Frustrating spins 1/2 on a polyhedron of 12 triangles and 2 quadrilaterals

All 10 sites have spin s = 1/2. H = Σ J Sᵢ·Sⱼ over 22 bonds:
J = 1 on 1–2, 1–4, 1–10, 2–3, 3–4, 3–5, 5–6, 6–7, 6–9, 7–8, 8–9, 8–10
J = x on 2–5, 2–7, 2–10, 4–5, 4–9, 4–10, 5–7, 5–9, 7–10, 9–10
As x rises from 0, bound the first point x* at which the ground state's total spin changes.

Bounds are rounded outwards (lower ones down, upper ones up), and the intercepts and slopes of the states' lines are rounded up. Percentages come from the printed bounds.

Write H = A + xB. For x ≤ 0, Lieb–Mattis applies to the sublattices {1,3,6,8} and {2,4,5,7,9,10}, of spins 4×1/2 = 2 and 6×1/2 = 3, so S = 1. Let E be the lowest energy with S = 1, and F that of the other 5 sectors. Certified diagonalization (<0.1 s) gives, at x = 0:
S | multiplets | energy ≥ | slope ⟨B⟩ ≤
0 | 42 | −4.246 | −0.223
1 | 90 | −4.807 | 1.871
2 | 75 | −3.564 | 2.030
3 | 35 | −1.809 | 2.144
4 | 9 | 0.499 | 2.501
The one sector left out has energy ≥ 2.999.

Split B into solvable pieces, with S(…) summing spins:
  0.5 S(5,10)·S(2,4,7,9) ≥ −0.5×1×(2 + 1) = −1.5
  0.25 S(2,5,7)² ≥ 0.25×(1/2)×(3/2) = 0.1875; likewise S(2,7,10)², S(4,5,9)² and S(4,9,10)²
Pairs in several pieces get their full J: 2×0.5 = 1 on 2–5, 2–7 (and pairs equivalent by symmetry). Subtract the squares' s(s+1) terms, 3×0.75 = 2.25. So B ≥ −1.5 + 4×0.1875 − 2.25 = −3. By Weyl, F ≥ −4.246 − 3x while E's state at x = 0 gives E ≤ −4.806 + 1.871x, so x* ≥ 0.56/4.871 ≥ 0.114.

E and F are concave, so they lie above their chords and below their states' lines ⟨A⟩ + x⟨B⟩. The spin holds while one of E's lines is under F's chords, and has changed once one of F's lines is under E's chords. A coarse scan first finds the spin changed at x = 0.5, so start there.
x = 0.5: E ≥ −4.17 with line −4.234 + 0.131x, and F ≥ −4.451 (S = 0) with line −4.141 − 0.617x.
  −4.806 + 1.871x minus F's chord is −0.56 at 0 and 0.5805 at 0.5, so x* ≥ 0.5×0.56/1.1405 ≥ 0.24.
  −4.141 − 0.617x minus E's chord is 0.666 at 0 and −0.2795 at 0.5, so x* ≤ 0.5×0.666/0.9455 ≤ 0.36.
x = 0.3: E ≥ −4.319 with line −4.695 + 1.254x, and F ≥ −4.345 (S = 0) with line −4.21 − 0.445x.
  −4.695 + 1.254x minus F's chord is −0.449 at 0 and 0.0262 at 0.3, so x* ≥ 0.3×0.449/0.4752 ≥ 0.2834.
  −4.21 − 0.445x minus E's chord is 0.597 at 0 and −0.0245 at 0.3, so x* ≤ 0.3×0.597/0.6215 ≤ 0.2882.
x = 0.285: E ≥ −4.3382 with line −4.7109 + 1.3083x, and F ≥ −4.3377 (S = 0) with line −4.2143 − 0.4328x.
  [0, 0.285] is safe: at worst, at 0.285, −4.3380 < −4.3377.
  −4.7109 + 1.3083x minus F's chord is −0.0003345 at 0.285 and 0.02659 at 0.3, so x* ≥ 0.285 + 0.015×0.0003345/0.0269245 ≥ 0.2851.
  −4.2143 − 0.4328x minus E's chord is 0.000552 at 0.285 and −0.02514 at 0.3, so x* ≤ 0.285 + 0.015×0.000552/0.025692 ≤ 0.2854.

So 0.2851 ≤ x* ≤ 0.2854. The width is 0.11% of the lower end, and Weyl's bound reached 40% of that end. To first order in x, S = 0 would cross at (−4.246 + 4.807)/(1.871 + 0.223) ≈ 0.268. Classical spins start to cant near 0.167. Further diagonalization finds a ground state with S = 0 at x = 0.286, 0.5, 1, 1.5, 2, 3, 5 and 10.